The quadrupole moment Θ_zz of triplet TiC from energy bounds alone

TiC has a bond of 1.66 Å, with z pointing from Ti to C. Ĥ is the Coulomb Hamiltonian of 6 electrons (22 more are frozen) in 9 orbitals: 3π⁴ 8σ¹ 9σ¹ of Hartree–Fock (ROHF) in def2-TZVP, and the 5 virtual combinations closest to the MINAO space. Its rounded integrals define a finite-basis problem, not the continuum one. Energies are in mEh, with totals counted from E(ROHF) = −886.038 Eh. The spin-averaged Fock levels are 3π −329 (56% on C), 8σ −137 (54% on C), 9σ −108 (93% on Ti), 1δ 144 (100% on Ti), 4π 198 (56% on Ti) and 10σ 295 (52% on C). Percentages are uncertified weights of orbitals on atoms and, below, of vectors in excitations i → a of the ROHF determinant (only the largest are listed).

ψ is the lowest of 834 ³A₁ states (in C₂v), and A is the quadrupole moment Θ_zz, ½Σq(3z² − r²) over all charges q, about the centre of nuclear charge (in ea₀²). Operators are projected on these states. Enclose ⟨A⟩ in ψ from the concavity of the lowest energy of Ĥ + λA, using a sharp floor under the second level and these trial states, found anew at each λ in fixed orbitals: Ritz vectors in the Hartree–Fock determinant's Krylov spaces. Bounds are rounded outwards. Widths are taken from the printed bounds; other table entries, intermediate steps and diagnostics use unrounded values.

As exceptions, the worked example's bounds on ⟨A⟩, its δ, each λ* and ratios quoted in the text come from the printed numbers. The Ritz bound U is rounded up, and Temple's L down.

Shell by shell, ROHF gives 15.495 (nuclei and frozen electrons) − 4×2.424 (3π) − 6.146 (8σ) − 2.151 (9σ) ≈ −2.50. A's spectrum lies between A₋ = −23.2 and A₊ = 17.3. With ψ as a trial state, the lowest ³A₁ level of Ĥ + λ(A + 2.5) obeys E₀(λ) ≤ E₀(0) + λ(⟨A⟩ + 2.5). So ⟨A⟩ is enclosed by a Ritz bound U ≥ E₀(0) and Temple's L = E − σ²/(β − E) ≤ E₀(±λ), where E and σ are a trial state's mean energy and spread. β is the second level (at λ = 0, 81% 9σ → 1δ) rounded down, and is proved by an untimed Cholesky factorization after lifting the lowest state. λ is in mEh per ea₀².

Krylov 6 (6 functions) has U = −131.17. At λ = 5, L = −133.831 − 15.018²/(−73 + 133.831) ≈ −137.54, so ⟨A⟩ ≥ −2.5 + (−137.54 + 131.17)/5 ≈ −3.8. At λ = −5, L = −130.315 − 11.746²/(−78 + 130.315) ≈ −132.96, so ⟨A⟩ ≤ −2.5 + (−131.17 + 132.96)/5 ≈ −2.1.
λ | E | σ | β | L | ⟨A⟩
−20 | −137.03 | 11.9 | −138 | none | –
−10 | −131.09 | 11.6 | −96 | −134.92 | ≤ −2.1
−5 | −130.31 | 11.7 | −78 | −132.96 | ≤ −2.1
−2 | −130.63 | 12.1 | −75 | −133.28 | ≤ −1.4
−1 | −130.87 | 12.4 | −75 | −133.60 | ≤ 0.0
0 | −131.18 | 12.6 | −74 | −133.97 | –
1 | −131.56 | 13.0 | −74 | −134.48 | ≥ −5.9
2 | −132.02 | 13.3 | −74 | −135.09 | ≥ −4.5
5 | −133.83 | 15.0 | −73 | −137.54 | ≥ −3.8
10 | −138.44 | 19.6 | −94 | −147.11 | ≥ −4.1
20 | −154.30 | 34.4 | −145 | −281.28 | ≥ −10.1

Summed over excited states, the uncertified curvature −E₀″(0) is χ = 2×0.603²/160 (66% 3π → 4π) + 2×0.830²/222 (35% 8σ → 10σ) + 2×1.93²/544 (26% 3π² 9σ → 1δ² 10σ) + 2×2.14²/546 (23% 3π → 4π) + … ≈ 0.0746. If the uncertainty δ = U − L(0) = 2.80 and χ stayed constant, ±λ would give a width of 2δ/λ + χλ, which is least, 1.3, at λ* = √(5.60/0.0746) ≈ 8.7. Of the actual 1.7, rounding aside, about 67% comes from the errors of L, 23% from curvature and the rest from the error of U. Upper bounds E cannot replace L: doing so at λ = ±0.2 would claim [−2.853, −2.839], and miss the true −2.868.

For each trial space, trying round λ in a range set by λ*, the excitation gap and A's spread, and with the width in units of 0.368, the distance from ROHF's −2.500 to the uncertified true −2.868:
trial | dimension | ms each | δ | λ* | best λ tried | lower | upper | width
ROHF | 1 | <0.1 | no bound, as E > β | – | – | – | – | –
Krylov 2 | 2 | 0.8 | 780 | 140 | 5, −10 | A₋ | A₊ | 110
Krylov 4 | 4 | 1 | 20 | 23 | ±10 | −7.3 | 0.5 | 21
Krylov 6 | 6 | 2 | 2.8 | 8.7 | ±5 | −3.8 | −2.1 | 4.6
Krylov 8 | 8 | 2 | 0.74 | 4.5 | ±5 | −3.25 | −2.56 | 1.9
Krylov 12 | 12 | 4 | 0.037 | 1.0 | ±1 | −2.95 | −2.79 | 0.43
Krylov 16 | 16 | 5 | 0.0023 | 0.25 | ±0.2 | −2.888 | −2.849 | 0.11

From Krylov 6 to Krylov 16, δ shrinks 1200-fold and the width 44-fold. The ROHF value, −2.5004, is first excluded by Krylov 8, and Krylov 16 proves that correlation in this space lowers ⟨A⟩ by 0.348 to 0.388 ea₀². ⟨A⟩ is negative, as Krylov 6 is the first to prove. Of the uncertified shift, −0.368, changes of occupation (chiefly 3π −0.254, 8σ −0.042, 1δ +0.022, 4π +0.228 and 10σ +0.048) supply −0.149. The other −0.219 is off-diagonal, A_pq times the density matrix, with its largest terms from 8σ–10σ (2×3.07×(−0.0547) ≈ −0.34), 3π–4π (4×2.14×0.0301 ≈ 0.26) and 9σ–10σ (2×1.34×(−0.0389) ≈ −0.10).

Varying Ti–C, with new orbitals but λ kept near its best value above, Krylov 16 gives:
Ti–C | ROHF value | β − U | δ | λ | lower | upper
1.50 Å | −3.28 | 68 | 0.00011 | ±0.1 | −3.5768 | −3.5697
1.66 Å | −2.5 | 58 | 0.0023 | ±0.2 | −2.888 | −2.849
1.80 Å | −2.04 | 38 | 0.027 | 0.5, −1 | −2.99 | −2.81
2.00 Å | −1.19 | 2 | 5.9 | 0.5, −1 | −33 | 0